Two-electron density-matrix bounds for hydrogen sulfide (H₂S) with H1–S–H2 at 165°, (6e, 5o)

The model geometry is C2v, with these bond lengths in Å: each S–H 1.35. Angle: H1–S–H2 92°. From there the angle H1–S–H2 is set to 165°. H is the Coulomb Hamiltonian of 6 electrons in the 5 natural orbitals of a ¹A₁ CASSCF/cc-pVTZ solution, with 6 inner orbitals (4 a₁, 1 b₁, 1 b₂) kept full. This finite model is defined by its integrals in double precision, and its lower bounds say nothing about the continuum.

Orbitals (C2v labels; main atomic weights):
1 (b₁): S 3pπ
2 (a₁): σ(S–H); S 3p 48%, H 1s 29%
3 (b₂): σ(S–H); S 3p 55%, H 1s 43%
4 (a₁): σ*(S–H); H 1s 58%, S 3s 24%
5 (b₂): σ*(S–H); H 1s 46%, S 3p 34%, non-valence 20%

The determinant Φ with occupations |22200⟩ lies at −398.5990 hartree. E is H's lowest singlet eigenvalue, in millihartree (mEh) from there, and −E will be called the correlation energy. How closely does each positivity condition bound E, and what does it forbid?

Energy bounds are rounded outwards (lower ones down, upper ones up). The gaps and percentages that follow come from the printed numbers, and are rounded down where marked ≥.

⟨H⟩ is linear in the one- and two-electron density matrices (the moments), so its minimum under conditions that every state obeys is a lower bound, here certified in interval arithmetic. The minimizing moments are called the optimum. With annihilators a, occupations n = a†a and their total N, ⟨B†B⟩ ≥ 0 for any linear combination B of monomials aa (D), a†a† (Q) or a†a (G). For aaa (T1) or a†aa (T2), the three-electron terms cancel in ⟨B†B + BB†⟩ ≥ 0. The moments are spin-invariant, and obey the sum rules ⟨X(N − 6)⟩ = ⟨XS_z⟩ = 0 for X = 1 or a†a. So the 6 electrons form 6 singlet and 9 triplet pairs, and the 4 holes 3 and 3. The 70 distinct moments fill blocks of these sizes.
operators | A₁ | A₂ | B₁ | B₂
D, Q, spin 0 | 7 | 2 | 2 | 4
D, Q, spin 1 | 2 | 2 | 2 | 4
G, spin 0 | 9 | 4 | 4 | 8
G, spin 1 | 9 | 4 | 4 | 8
T1, spin 1/2 | 12 | 8 | 8 | 12
T1, spin 3/2 | 2 | 4 | 2 | 2
T2, spin 1/2 | 38 | 24 | 25 | 38
T2, spin 3/2 | 14 | 12 | 10 | 14

H couples Φ by V = 111 mEh to a function with occupations |22020⟩ that lies Δ = 982 above it, so those two alone reach about Δ/2 − √(V² + Δ²/4) = −12. Full CI (18 ¹A₁ functions) gives a state Ψ with the leading weights |22200⟩ 0.968, |22020⟩ 0.012, |21111⟩ 0.0090, |20220⟩ 0.0069, |02220⟩ 0.0015, |22002⟩ 0.0013 and occupations 1.997, 1.975, 1.963, 0.051, 0.014. Ψ proves E ≤ −39.0062 and is numerically exact, so a lower bound's gap to that is its own slack. Among cheaper upper bounds, CISD (11 functions) gives −38.57 and CISDT (15 functions) gives −38.62.

In the ladder, Pauli caps each spin orbital at one electron. An eigenvalue is the least value of a condition's mean square over B with coefficients of norm 1, and the last column has those below −10⁻⁵ of the next two conditions, at each optimum.
conditions | E ≥ | gap | gap over −E | seconds | eigenvalues
D | −1822 | 1782.9938 | 4571% | 0.02 | Q −2.0, G −6.0
D+Pauli | −975 | 935.9938 | 2400% | 0.02 | Q −1.0, G −3.5
DQ | −65.5 | 26.4938 | 68% | 0.04 | G −0.11, T1 −0.047
DG | −42.67 | 3.6638 | 9.4% | 0.05 | Q −0.032, T1 −0.027
DQG | −39.979 | 0.9728 | 2.5% | 0.06 | T1 −0.0013, T2 −0.0023
DQG+T1 | −39.1331 | 0.1269 | 0.33% | 0.08 | T2 −0.00027
DQG+T2 | −39.0073 | 0.0011 | 0.0028% | 0.2 | –
DQG+T1+T2 | −39.0072 | 0.0010 | 0.0026% | 0.2 | –

D alone lets orbital 3 [σ(S–H)] hold 2.98 electrons, and Pauli closes 48% of the D gap.

The D+Pauli optimum violates Q, for example on orbitals 2, 3 [σ(S–H)]. Take B₁ = a†₃↑a†₃↓ and B₂ = a†₂↑a†₂↓.
rounded mean of | Ψ | D+Pauli
B₁†B₁ = (1−n₃↑)(1−n₃↓) = 1 − n₃↑ − n₃↓ + n₃↑n₃↓ | 0.014 | 0.592
B₂†B₂ = (1−n₂↑)(1−n₂↓) = 1 − n₂↑ − n₂↓ + n₂↑n₂↓ | 0.008 | 0.289
B₁†B₂ = a₃↓a₃↑a†₂↑a†₂↓ = a†₂↑a†₂↓a₃↓a₃↑ | 0.010 | −1.418
In the last column the cross term's size exceeds the Cauchy–Schwarz limit √(0.592×0.289) = 0.414. For B = B₁ + B₂, ⟨B†B⟩ = 0.592 + 0.289 − 2×1.418 = −1.955, against 0.042 in Ψ. In all, Q closes 97% of the D+Pauli gap. Imposing this 2×2 block alone gives E ≥ −879, or 11% of the gain from Q. All of Q on these 2 orbitals gives E ≥ −776, or 22% of that gain.

The DQ optimum violates G, for example on orbitals 4, 5 [σ*(S–H)]. Take B₁ = a†₅↓a₄↓ and B₂ = a†₄↑a₅↑.
rounded mean of | Ψ | DQ
B₁†B₁ = n₄↓(1−n₅↓) = n₄↓ − n₄↓n₅↓ | 0.025 | 0.003
B₂†B₂ = (1−n₄↑)n₅↑ = n₅↑ − n₄↑n₅↑ | 0.006 | 0.000
B₁†B₂ = a†₄↓a₅↓a†₄↑a₅↑ = a†₄↑a†₄↓a₅↓a₅↑ | 0.007 | 0.020
In the last column B₂ has a mean square of about zero, which by Cauchy–Schwarz leaves no room for such a cross term. For B = B₁ − B₂, ⟨B†B⟩ = 0.003 + 0.000 − 2×0.020 = −0.037, against 0.017 in Ψ. In all, G closes 96% of the DQ gap. Imposing this 2×2 block alone gives E ≥ −61.9, or 14% of the gain from G. All of G on these 2 orbitals gives E ≥ −60.7, or 19% of that gain.

The DG optimum violates Q, for example on orbitals 1 [S 3pπ] and 2 [σ(S–H)]. Take B₁ = a†₂↑a†₂↓ and B₂ = a†₁↑a†₁↓.
rounded mean of | Ψ | DG
B₁†B₁ = (1−n₂↑)(1−n₂↓) = 1 − n₂↑ − n₂↓ + n₂↑n₂↓ | 0.008 | 0.008
B₂†B₂ = (1−n₁↑)(1−n₁↓) = 1 − n₁↑ − n₁↓ + n₁↑n₁↓ | 0.001 | 0.002
B₁†B₂ = a₂↓a₂↑a†₁↑a†₁↓ = a†₁↑a†₁↓a₂↓a₂↑ | 0.003 | −0.014
For B = B₁ + B₂, the last column gives ⟨B†B⟩ = 0.008 + 0.002 − 2×0.014 = −0.018, against 0.015 in Ψ. In all, Q closes 73% of the DG gap. Imposing this 2×2 block alone gives E ≥ −42.18, or 18% of the gain from Q. All of Q on these 2 orbitals gives E ≥ −42.10, or 21% of that gain.

The DQG optimum violates T1, for example on orbitals 2, 3 [σ(S–H)] and 5 [σ*(S–H)]. Take B₁ = a₅↑a₃↑a₂↓ and B₂ = a₅↓a₃↑a₂↑ (braces are anticommutators).
rounded mean of | Ψ | DQG
{B₁†, B₁} = n₂↓n₃↑n₅↑ + (1−n₂↓)(1−n₃↑)(1−n₅↑) = 1 − n₂↓ − n₃↑ − n₅↑ + n₂↓n₃↑ + n₂↓n₅↑ + n₃↑n₅↑ | 0.0024 | 0.0012
{B₂†, B₂} = n₂↑n₃↑n₅↓ + (1−n₂↑)(1−n₃↑)(1−n₅↓) | 0.0008 | 0.0005
{B₁†, B₂} = [n₃↑ + (1−n₃↑)]a†₂↓a†₅↑a₅↓a₂↑ = a†₂↓a†₅↑a₅↓a₂↑ | 0.0013 | 0.0017
In the last column the cross term's size exceeds the Cauchy–Schwarz limit √(0.0012×0.0005) = 0.0008. For B = B₁ − B₂, ⟨B†B + BB†⟩ = 0.0012 + 0.0005 − 2×0.0017 = −0.0017, against 0.0006 in Ψ. In all, T1 closes 87% of the DQG gap. Imposing this 2×2 block alone gives E ≥ −39.850, or 15% of the gain from T1. All of T1 on these 3 orbitals gives E ≥ −39.805, or 21% of that gain.

The DQG optimum violates T2, for example on orbitals 2 [σ(S–H)] and 4, 5 [σ*(S–H)]. Take B₁ = a†₂↓a₄↑a₂↑ and B₂ = a†₅↓a₅↑a₄↑.
rounded mean of | Ψ | DQG
{B₁†, B₁} = n₂↑(1−n₂↓)n₄↑ + (1−n₂↑)n₂↓(1−n₄↑) = n₂↓ − n₂↑n₂↓ + n₂↑n₄↑ − n₂↓n₄↑ | 0.0024 | 0.0012
{B₂†, B₂} = n₄↑n₅↑(1−n₅↓) + (1−n₄↑)(1−n₅↑)n₅↓ | 0.0007 | 0.0005
{B₁†, B₂} = −[n₄↑ + (1−n₄↑)]a†₂↑a†₅↓a₅↑a₂↓ = −a†₂↑a†₅↓a₅↑a₂↓ | −0.0013 | −0.0017
For B = B₁ + B₂, the last column gives ⟨B†B + BB†⟩ = 0.0012 + 0.0005 − 2×0.0017 = −0.0017, against 0.0005 in Ψ. In all, T2 closes 99.9% of the DQG gap. Imposing this 2×2 block alone gives E ≥ −39.823, or 16% of the gain from T2. All of T2 on these 3 orbitals gives E ≥ −39.722, or 26% of that gain.

The DQG+T1 optimum violates T2, for example on orbitals 2, 3 [σ(S–H)] and 4 [σ*(S–H)]. Take B₁ = a†₄↓a₄↑a₂↑ and B₂ = a†₃↓a₃↑a₂↑.
rounded mean of | Ψ | DQG+T1
{B₁†, B₁} = n₂↑n₄↑(1−n₄↓) + (1−n₂↑)(1−n₄↑)n₄↓ = n₄↓ + n₂↑n₄↑ − n₂↑n₄↓ − n₄↑n₄↓ | 0.00242 | 0.00239
{B₂†, B₂} = n₂↑n₃↑(1−n₃↓) + (1−n₂↑)(1−n₃↑)n₃↓ | 0.00074 | 0.00072
{B₁†, B₂} = [n₂↑ + (1−n₂↑)]a†₃↓a†₄↑a₄↓a₃↑ = a†₃↓a†₄↑a₄↓a₃↑ | 0.00133 | 0.00137
In the last column the cross term's size exceeds the Cauchy–Schwarz limit √(0.00239×0.00072) = 0.00131. For B = B₁ − 2B₂, ⟨B†B + BB†⟩ = 0.00239 + 4×0.00072 − 4×0.00137 = −0.00021, against 0.00006 in Ψ. In all, T2 closes 99.2% of the DQG+T1 gap. Imposing this 2×2 block alone gives E ≥ −39.1230, or 8.0% of the gain from T2. All of T2 on these 3 orbitals gives E ≥ −39.1138, or 15% of that gain.

The optima's moments, here and above, are uncertified. In this selection, n with no arrow counts both spins, and S is an orbital's spin.
rounded mean of | Ψ | DQG+T1+T2 | DQG+T1 | DQG | DQ
n₁ | 1.997 | 1.997 | 1.996 | 1.996 | 1.996
n₂ | 1.975 | 1.975 | 1.975 | 1.975 | 1.963
n₃ | 1.963 | 1.963 | 1.963 | 1.963 | 1.962
n₄ | 0.051 | 0.051 | 0.051 | 0.051 | 0.042
n₅ | 0.014 | 0.014 | 0.014 | 0.015 | 0.037
a†₄↑a†₄↓a₃↓a₃↑ | −0.110 | −0.110 | −0.110 | −0.110 | −0.095
a†₄↑a†₄↓a₂↓a₂↑ | −0.082 | −0.082 | −0.083 | −0.081 | −0.106
a†₄↑a†₄↓a₁↓a₁↑ | −0.038 | −0.038 | −0.040 | −0.046 | −0.039
S₂·S₃ | −0.006 | −0.006 | −0.006 | −0.004 | 0.001

So −39.0072 ≤ E ≤ −39.0062. CISD provably holds at least 38.57/39.979 ≥ 96.4% of the correlation energy by DQG, and 38.57/39.0072 ≥ 98.8% by DQG+T1+T2.